Grand potential of free fermions on the PtS net with two types of bond at T = 1

The infinite PtS net has sites A, B, C and D in each cell (r₁,r₂,r₃). With a bare letter meaning cell 0, the bonds of type 1 are the translates of A–B, A–B(−1,0,0), A–D(0,0,−1) and A–D(−1,0,−1); those of type 2 are the translates of B–C, B–C(0,−1,0), C–D and C–D(0,1,0). Spinless fermions hop with the one-particle matrix h, whose elements are −2 on type 1 and −1 on type 2, with site energies −1 measured from the chemical potential. With Boltzmann's constant 1, bound W = −1/2 − T ln 2 − Ω, where Ω is the grand potential per site.

Bounds are rounded outwards (lower ones down, upper ones up), and the gaps between them come from the printed numbers. The factor by which the site weights grow is rounded up to a multiple of 1/2.

Over h's eigenvalues ε, Ω = ⟨ε⟩/2 − T⟨ln 2cosh(ε/2T)⟩. So W is the mean of g(x) = ln cosh((1/2)√x) over the spectrum of x = h². As a sum of T ln(1 + x/ν²) over Matsubara frequencies ν, g has derivatives of alternating sign. The absolute entries of h map the site weights (4, 3, 2, 3) to (28, 23, 14, 23), at most 8 times as much, so x ≤ 64.

Summing the squares in a row of hᵏ gives the diagonal of h²ᵏ.
At A, h²: 4×2² + 1² = 17; h⁴: 17² + 2×8² + 4×4² + 8×2² = 513; h⁶: 4×58² + 49² + 2×24² + 4×16² + 8×6² + 4×4² + 16×2² = 18449; h⁸: 513² + 2×320² + 4×216² + 8×72² + 6×64² + 16×16² + 28×8² + 16×4² = 726785.
At B and D, h²: 2×2² + 3×1² = 11; h⁴: 11² + 8² + 6×4² + 3×2² + 4×1² = 297; h⁶: 2×58² + 31² + 24² + 2×17² + 2×16² + 4×12² + 2×8² + 6² + 10×4² + 4×3² + 10×2² = 10331; h⁸: 297² + 272² + 2×216² + 4×168² + 2×64² + 2×60² + 56² + 6×32² + 4×30² + 16×16² + 30×8² + 8×4² + 4×2² = 402833.
At C, h²: 5×1² = 5; h⁴: 5² + 14×2² = 81; h⁶: 4×17² + 13² + 4×8² + 10×6² + 16×4² + 4×2² = 2213; h⁸: 81² + 8×72² + 4×60² + 2×44² + 4×32² + 28×16² + 16×8² + 18×4² = 78881.

For k = 0, 1, …, the moments mₖ = ⟨xᵏ⟩ begin 1, 11, 297, 10331, 402833, 16710251, 719360889, 31730185211. The means of (64 − x)xᵏ begin 53, 407, 8677, 258351, 9071061, 350095175.

A Gauss, Radau or Lobatto rule replaces the spectrum by a few weighted nodes with the same moments up to order K, fixing none, one or both ends of x's range as nodes. The others are the roots of a polynomial that is orthogonal under the weight which vanishes at those ends. The rule integrates a Hermite interpolant of g, whose remainder has one sign, so rules with a node at 0 give lower bounds and the others upper bounds.
K = 1: Lobatto gives (53/64) g(0) + (11/64) g(64), so W ≥ 0.568.
   Gauss gives g(11), so W ≤ 1.001.
K = 2: Radau gives (16/27) g(0) + (11/27) g(27), so W ≥ 0.778.
   Radau gives 0.9410 g(407/53) + (176/2985) g(64) ≈ 0.709 + 0.195, so W ≤ 0.904.
K = 3: Lobatto gives 0.5298 g(0) + 0.4473 g(8677/407) + 0.02288 g(64) ≈ 0 + 0.7270 + 0.0757, so W ≥ 0.802.
   Gauss, from the roots of 22x² − 883x + 3179, gives 0.78215 g(3.999) + 0.21785 g(36.138) ≈ 0.3392 + 0.5043, so W ≤ 0.844.
K = 4: Radau, from the roots of 187x² − 10021x + 94940, gives 0.4239 g(0) + 0.44098 g(12.295) + 0.1351 g(41.29) ≈ 0 + 0.4805 + 0.3406, so W ≥ 0.821.
   Radau, from the roots of 36779x² − 1270133x + 3732316, gives 0.73436 g(3.243) + 0.25628 g(31.29) + 0.0093612 g(64) ≈ 0.2645 + 0.5401 + 0.0310, so W ≤ 0.836.
K = 5: Lobatto, from the roots of x² − 48.5694x + 400.702, gives 0.39565 g(0) + 0.439201 g(10.5353) + 0.16162 g(38.034) + 0.0035297 g(64) ≈ 0 + 0.42513 + 0.38668 + 0.01167, so W ≥ 0.8234.
   Gauss, from the roots of 85527x³ − 5595779x² + 84061697x − 146311741, gives 0.6210 g(1.998) + 0.2819 g(19.48) + 0.09709 g(43.95) ≈ 0.1437 + 0.4301 + 0.2547, so W ≤ 0.8285.

Gaps are relative to the last row's midpoint, W ≈ 0.827, and some odd K are skipped.
K | W ≥ | W ≤ | gap/W
6 | 0.8259 | 0.8277 | 0.22%
7 | 0.82628 | 0.82699 | 0.086%
8 | 0.82658 | 0.82686 | 0.034%
10 | 0.826686 | 0.826730 | 0.0053%
12 | 0.8267019 | 0.8267089 | 0.00085%
14 | 0.8267043 | 0.8267055 | 0.00015%
These rules and 14 exact moments took 0.5 s. The high-temperature series begins 11/8 − 99/64 + 10331/2880 − 6848161/645120 ≈ −7.200, with growing terms. Over a range of T, K = 8 gives:
T | W ≥ | W ≤
4 | 0.322546 | 0.322547
2 | 0.560324 | 0.560325
1 | 0.82658 | 0.82686
1/2 | 1.0360 | 1.0432
1/4 | 1.160 | 1.191

Now reverse the hopping's sign on the bond C–D and its translates.
At A, h²: 4×2² + 1² = 17; h⁴: 17² + 2×8² + 4×4² + 8×2² = 513; h⁶: 4×58² + 49² + 2×24² + 4×16² + 8×6² + 16×2² = 18385.
At B and D, h²: 2×2² + 3×1² = 11; h⁴: 11² + 8² + 6×4² + 2×2² + 4×1² = 293; h⁶: 2×58² + 31² + 24² + 2×16² + 2×15² + 4×12² + 2×8² + 8×4² + 4×3² + 8×2² = 10127.
At C, h²: 5×1² = 5; h⁴: 5² + 12×2² = 73; h⁶: 4×15² + 13² + 4×8² + 8×6² + 16×4² = 1869.
The moments become 1, 11, 293, 10127, 391945, 16073171, …, first differing at m₂. With the same K for both models, it takes K = 6 to prove that this lowers Ω, by W ≥ 0.8306 against the old bound, W ≤ 0.8277.